Temple and Lehmann bounds for a Coulomb potential with an exponential core in the s wave

In the continuum in three dimensions, H = −½∇² + V(r) in atomic units, with V(r) = −1/r + 10e^(−2r). Bound the lowest level E with ℓ = 0, using N-term polynomials in r times r e^(−0.25r) or in r² times r e^(−0.03r²) as reduced radial functions. Errors are relative to the binding energy.

Bounds are rounded outwards (lower ones down, upper ones up), and Temple's parameter ρ is rounded down. Errors and the gap come from the printed numbers.

Temple's bound, E ≥ ⟨H⟩ − σ²/(ρ − ⟨H⟩) with σ² = ⟨H²⟩ − ⟨H⟩², follows from (H − E)(H − ρ) ≥ 0. It needs a ρ above ⟨H⟩ and no higher than the rest of this sector's spectrum. Interval arithmetic shows V ≥ −0.0724 − 0.00101802/sinh²(0.19r) − 0.321515625 sech²(0.19r). That Pöschl–Teller potential, a constant plus ½[α²s(s − 1)/sinh²(αr) − α²b(b + 1) sech²(αr)] with α = 0.19, s = 0.94 and b = 3.75, adds ½[−α²(b − s − 2n)²] to that constant for n nodes. It therefore has its second level at −0.0724 + ½[−(0.19·0.81)²] ≈ −0.08424, so take ρ = −0.085. For reference, node counting gives −0.17104 < E < −0.17103. The tables give the N-term Ritz upper bound, that state's variance and Temple bound, and Lehmann's lower bound. Brackets give errors from the middle of the node count's interval.

For u = r e^(−0.25r), Hu/u = −0.75/r − 0.03125 + 10e^(−2r). ⟨1/r⟩ = 1/4 = 0.25 and ⟨e^(−2r)⟩ = 1/125 = 0.008, so ⟨H⟩ ≈ −0.138750. The square is 0.5625/r² + 0.046875/r + 0.0009765625 − 15e^(−2r)/r − 0.625e^(−2r) + 100e^(−4r), so ⟨H²⟩ ≈ 0.07031 + 0.01172 + 0.00098 − 0.15000 − 0.00500 + 0.13717 ≈ 0.06518 and σ² ≈ 0.04593. Temple subtracts 0.04593/0.05375 ≈ 0.8545.
With u normalized and ru added, the matrices of 1, H and H² are S ≈ [[1, 6], [6, 48]], H ≈ [[−0.13875, −0.8415], [−0.8415, −5.3464]] and G ≈ [[0.065182, 0.125684], [0.125684, 0.737563]]. From the unrounded entries, Ritz's equation is λ² + 0.159033λ + 0.00280756 ≈ 0. Lehmann's bound, the best Temple bound in the span, is the root below ρ of det(G − ρH − λ(H − ρS)), here λ² − 1.12193λ − 0.291282 ≈ 0.
N | Ritz | its σ² | its Temple bound | Lehmann
1 | −0.1387 (19%) | 0.0459 | −0.994 (481%) | −0.994 (481%)
2 | −0.1388 (19%) | 0.0426 | −0.931 (444%) | −0.218 (27%)
3 | −0.151 (12%) | 0.0160 | −0.394 (130%) | −0.202 (18%)
4 | −0.1617 (5.5%) | 0.00728 | −0.257 (50%) | −0.202 (18%)
6 | −0.1693 (1.0%) | 0.0110 | −0.300 (75%) | −0.197 (15%)
8 | −0.1696 (0.84%) | 0.0135 | −0.330 (93%) | −0.191 (12%)
At N = 8 (40 ms), the Ritz state's innermost 1% of probability carries 96% of σ², and its outermost 1% carries under 1%. The node count's ρ = −0.069 would take Lehmann's bound to −0.1726 (0.92%).

For u = r e^(−0.03r²), Hu/u = −1/r + 0.09 − 0.0018r² + 10e^(−2r). ⟨1/r⟩ = √6/(5√π) ≈ 0.276395, ⟨r²⟩ = 25 and ⟨e^(−2r)⟩ ≈ 0.00706411, so ⟨H⟩ ≈ −0.160754. The square is 1/r² − 0.18/r + 0.0081 + 0.0036r − 0.000324r² + 0.00000324r⁴ − 20e^(−2r)/r + 1.8e^(−2r) − 0.036r²e^(−2r) + 100e^(−4r), so ⟨H²⟩ ≈ 0.120000 − 0.049751 + 0.008100 + 0.016584 − 0.008100 + 0.003375 − 0.152777 + 0.012715 − 0.000610 + 0.099229 ≈ 0.048765 and σ² ≈ 0.02292. Temple subtracts 0.02292/0.07575 ≈ 0.3026.
Adding r²u gives S ≈ [[1, 25], [25, 1041.67]], H ≈ [[−0.160754, −4.06206], [−4.06206, −118.24]] and G ≈ [[0.0487652, 0.68567], [0.68567, 18.0313]]. From the unrounded entries, Ritz's equation is λ² + 0.198214λ + 0.00601735 ≈ 0. Lehmann's is λ² − 0.218511λ − 0.109336 ≈ 0.
N | Ritz | its σ² | its Temple bound | Lehmann
1 | −0.1607 (6.0%) | 0.0229 | −0.464 (171%) | −0.464 (171%)
2 | −0.1607 (6.0%) | 0.0220 | −0.452 (164%) | −0.239 (40%)
3 | −0.1608 (6.0%) | 0.0214 | −0.444 (160%) | −0.239 (40%)
4 | −0.1621 (5.2%) | 0.0182 | −0.399 (133%) | −0.213 (25%)
6 | −0.1646 (3.8%) | 0.0136 | −0.336 (96%) | −0.206 (20%)
8 | −0.16668 (2.5%) | 0.01007 | −0.290 (70%) | −0.202 (18%)
At N = 8 (1.3 s), the Ritz state's innermost 1% of probability carries 75% of σ², and its outermost 1% carries 2%.

With ρ = −0.085, the tables give at best −0.191 ≤ E ≤ −0.1696, a gap of 13%.